Weighted clusters for the mixed-field Ising antiferromagnet on a modulated triangular lattice, J = (0.8, 0.5, 0.5, 1), g = 2.5, h = 0.6

Spins 1/2 with Pauli matrices X, Y, Z sit on an infinite triangular lattice with a periodic pattern of couplings. Its 2D cell has four sites (A1, A2, B, C), and B(−1,1) is B shifted by (−1,1) cells. Each cell's twelve bonds form four symmetry classes:
class 1, J₁ = 0.8: A1–B, A1–B(−1,1), A2–B, A2–B(0,1) (making a connected net)
class 2, J₂ = 0.5: A1–A2, A1–A2(−1,0) (making chains)
class 3, J₃ = 0.5: B–C, B–C(1,0) (making chains)
class 4, J₄ = 1: A1–C, A1–C(0,1), A2–C(1,0), A2–C(0,1) (making a connected net)
H = Σ J ZᵢZⱼ − h Σ Xᵢ − g Σ Zᵢ counts each bond once, with g = 2.5 and h = 0.6. Bound the ground-state energy per site, e.

Bounds are rounded outwards (lower ones down, upper ones up), and a tiny safety margin can shift even round values. Unless stated otherwise, gaps and percentages come from the printed numbers.

Let z₁, z₂, z₃, z₄ be the means of ⟨ZZ⟩ over each class, x(A), x(B), x(C) those of ⟨X⟩ over each letter's sites and m(A), m(B), m(C) those of ⟨Z⟩ over each letter's sites. Then e = 0.8 z₁ + 0.25 z₂ + 0.25 z₃ + z₄ − 0.3 x(A) − 0.15 x(B) − 0.15 x(C) − 1.25 m(A) − 0.625 m(B) − 0.625 m(C). A site's X term anticommutes with its half of its bonds plus its Z term, of norm 4.8 at an A site, 4.6 at a B site and 5 at a C site. Their squares add, so e ≥ −(1/2)√(0.6² + 4.8²) − (1/4)√(0.6² + 4.6²) − (1/4)√(0.6² + 5²) ≥ −4.8374.

Any state bounds e from above. These repeat a unit along the given cell vectors, perhaps with commuting or disjoint gates on top, so that interval arithmetic can evaluate them on the infinite lattice.
optimized unit | repeated by | e ≤
twelve unentangled spins | (1,1) (1,−2) | −1.6770
twelve spins with 36 commuting gates exp(−iθSᶻSᶻ), one a bond, in local axes | (1,1) (1,−2) | −1.6782
one 12-site cluster | (1,1) (1,−2) | −1.6778
one 12-site cluster joined by two 4-site gates | (1,1) (1,−2) | −1.6782

For Anderson's cluster bound, spread one cell's total couplings, 3.2 for z₁, 1 for z₂, 1 for z₃, 4 for z₄, −1.2 for x(A), −0.6 for x(B), −0.6 for x(C), −5 for m(A), −2.5 for m(B) and −2.5 for m(C), over the matching terms in a cluster, to make an operator W. Averaged over its symmetry copies, ⟨W⟩ = 4e in the ground state, so e ≥ λ/4 for its lowest eigenvalue λ. The weights can be tuned, and other terms added with weights that cancel over equivalent places, since neither changes that average. These are four of 34 clusters tried with tuned weights, each the best trade-off of bound and simplicity in its size range, except II, picked as a weaker contrast:
I, a triangle with three of its nine neighbours: A1, A2, B, C(0,1), C, C(1,0)
II, B with its six neighbours: B, C, C(1,0), A1, A2, A2(0,−1), A1(1,−1)
III, a triangle with five of its nine neighbours: A1, A2, B, C(0,1), C, C(1,0), A2(0,−1), A1(1,−1)
IV, C with its six neighbours and four further sites: C, B, B(−1,0), A1, A1(0,−1), A2(−1,0), A2(0,−1), A2, A1(−1,0), A1(1,−1), A2(−1,−1)

The table has certified lower bounds on e, with the number of free weights in brackets. The gap is from a row's best bound to the best trial state's energy, relative to that energy's magnitude, 1.6782.
cluster | sites | bonds by class | equal weights | tuned weights | added pair terms | added three-site terms | gap | seconds
I | 6 | 2+1+2+4 | −1.7296 | −1.6978 (3) | −1.6911 (8) | −1.6910 (12) | 0.76% | 0.2
II | 7 | 4+2+2+4 | −1.9403 | none free | none free | none free | 16% | <0.1
III | 8 | 4+2+2+6 | −1.8263 | −1.6893 (8) | −1.6829 (31) | −1.6826 (145) | 0.26% | 4
IV | 11 | 8+6+2+4 | −2.1628 | −1.6845 (4) | −1.6806 (18) | not run | 0.14% | 2
On IV, tuned weights close 99% of the gap from −2.1628 and added pair terms 0.80%. The 6 sites of I beat the 7 of II by 0.2493.

Number the sites of III from 1 to 8. Each row's terms share its weight evenly.
for | terms | equal weight | mean in a ground state of that W | tuned weight
z₁ | 1–3, 2–3 | 1.6 | −0.014 | 2.57
z₁ | 3–7, 3–8 | 1.6 | 0.034 | 0.63
z₂ | 1–2 | 0.5 | −0.917 | 0.99
z₂ | 7–8 | 0.5 | −0.886 | 0.01
z₃ | 3–5, 3–6 | 1 | 0.011 | 1
z₄ | 1–4, 2–4 | 4/3 | −0.015 | 2.2
z₄ | 1–5, 2–6 | 4/3 | −0.943 | 1.47
z₄ | 5–7, 6–8 | 4/3 | −0.923 | 0.33
x(A) | 1, 2 | −0.6 | 0.280 | −1.11
x(A) | 7, 8 | −0.6 | 0.313 | −0.09
x(B) | 3 | −0.6 | 0.247 | −0.6
x(C) | 4 | −0.2 | 0.240 | −0.33
x(C) | 5, 6 | −0.4 | 0.188 | −0.27
m(A) | 1, 2 | −2.5 | −0.013 | −4.45
m(A) | 7, 8 | −2.5 | 0.039 | −0.55
m(B) | 3 | −2.5 | 0.967 | −2.5
m(C) | 4 | −5/6 | 0.970 | −1.1
m(C) | 5, 6 | −5/3 | 0.012 | −1.4
Equal weights let z₄ be −0.943 on 1–5 but −0.015 on the equivalent 1–4. Tuning gives these two terms the weights 0.74 and 1.1, and both means become −0.330 in a mixture of the tuned W's lowest states. With these rounded weights, interval Cholesky factorization proves W ≥ −6.7572, so e ≥ −1.6893.

That optimum still tells apart operators that the lattice makes equivalent. Added terms equalize the sets (a), (b) and (c) in turn, each the best of up to four tried, using four of the 23 further free weights.
set | added terms | mean just before its turn | weight
(a) | Z₁X₄, Z₂X₄ | 0.134 | −0.3
(a) | Z₁X₅, Z₂X₆ | 0.235 | 0.29
(a) | X₅Z₇, X₆Z₈ | 0.235 | 0.01
(b) | X₄Z₅, X₄Z₆ | 0.114 | 0.1
(b) | Z₄X₅, Z₄X₆ | 0.001 | −0.1
(c) | Y₁Y₆, Y₂Y₅ | −0.026 | 0.06
(c) | Y₆Y₇, Y₅Y₈ | −0.071 | −0.06
The 18 earlier weights are now 2.53, 0.67, 0.99, 0.01, 1, 1.58, 1.89, 0.53, −1.07, −0.13, −0.6, −0.11, −0.49, −4.31, −0.69, −2.5, −0.47, −2.03. With this rounding, W ≥ −6.7371, so e ≥ −1.6843, a gain of 0.005. With unrounded weights, the three steps bring 68.3%, 25.4% and 6.3% of the gain. The table's −1.6829 comes from a separate certificate, with all 31 free weights tuned to seven decimals.

The best lower bound is the table's entry for IV with added pair terms, whose certificate isn't printed. So −1.6806 ≤ e ≤ −1.6782. Diagonalizing 16 sites with periods (2,0) (1,−2) gives an uncertified −1.6296, which the upper bound rules out for the infinite lattice.
uncertified mean | optimum of cluster IV | best trial state | difference × coefficient in e
z₁ | −0.2843 | −0.2959 | −0.0093
z₂ | −0.2793 | −0.3026 | −0.0058
z₃ | −0.2890 | −0.2995 | −0.0026
z₄ | −0.3131 | −0.3081 | 0.0050
x(A) | 0.2895 | 0.2633 | 0.0079
x(B) | 0.3049 | 0.2830 | 0.0033
x(C) | 0.2700 | 0.2495 | 0.0031
m(A) | 0.3357 | 0.3288 | 0.0086
m(B) | 0.3414 | 0.3374 | 0.0025
m(C) | 0.3068 | 0.3235 | −0.0104
The last column adds up to 0.0023, which differs from cluster IV's gap of 0.0024 owing to rounding.

Retuning cluster IV, without added terms, at other values of h gives these bounds, beside some of its uncertified means:
h | e ≥ | x(A) | x(B) | x(C)
0 | −1.6001 | 0.00 | 0.00 | 0.00
0.2 | −1.6090 | 0.09 | 0.10 | 0.08
0.4 | −1.6362 | 0.19 | 0.20 | 0.17
0.8 | −1.7625 | 0.49 | 0.52 | 0.43
1 | −1.8764 | 0.64 | 0.69 | 0.60
1.4 | −2.1646 | 0.78 | 0.79 | 0.76
Used as a trial state at another h, the original ground state has energy e + (−0.5 x(A) − 0.25 x(B) − 0.25 x(C))(h − 0.6), which can't be below that row's bound. Since e ≤ −1.6782, h = 0.8 gives 0.5 x(A) + 0.25 x(B) + 0.25 x(C) ≤ (−1.7625 + 1.6782)/(−0.2) ≤ 0.422 and h = 0.4 gives 0.5 x(A) + 0.25 x(B) + 0.25 x(C) ≥ (−1.6362 + 1.6782)/0.2 ≥ 0.210.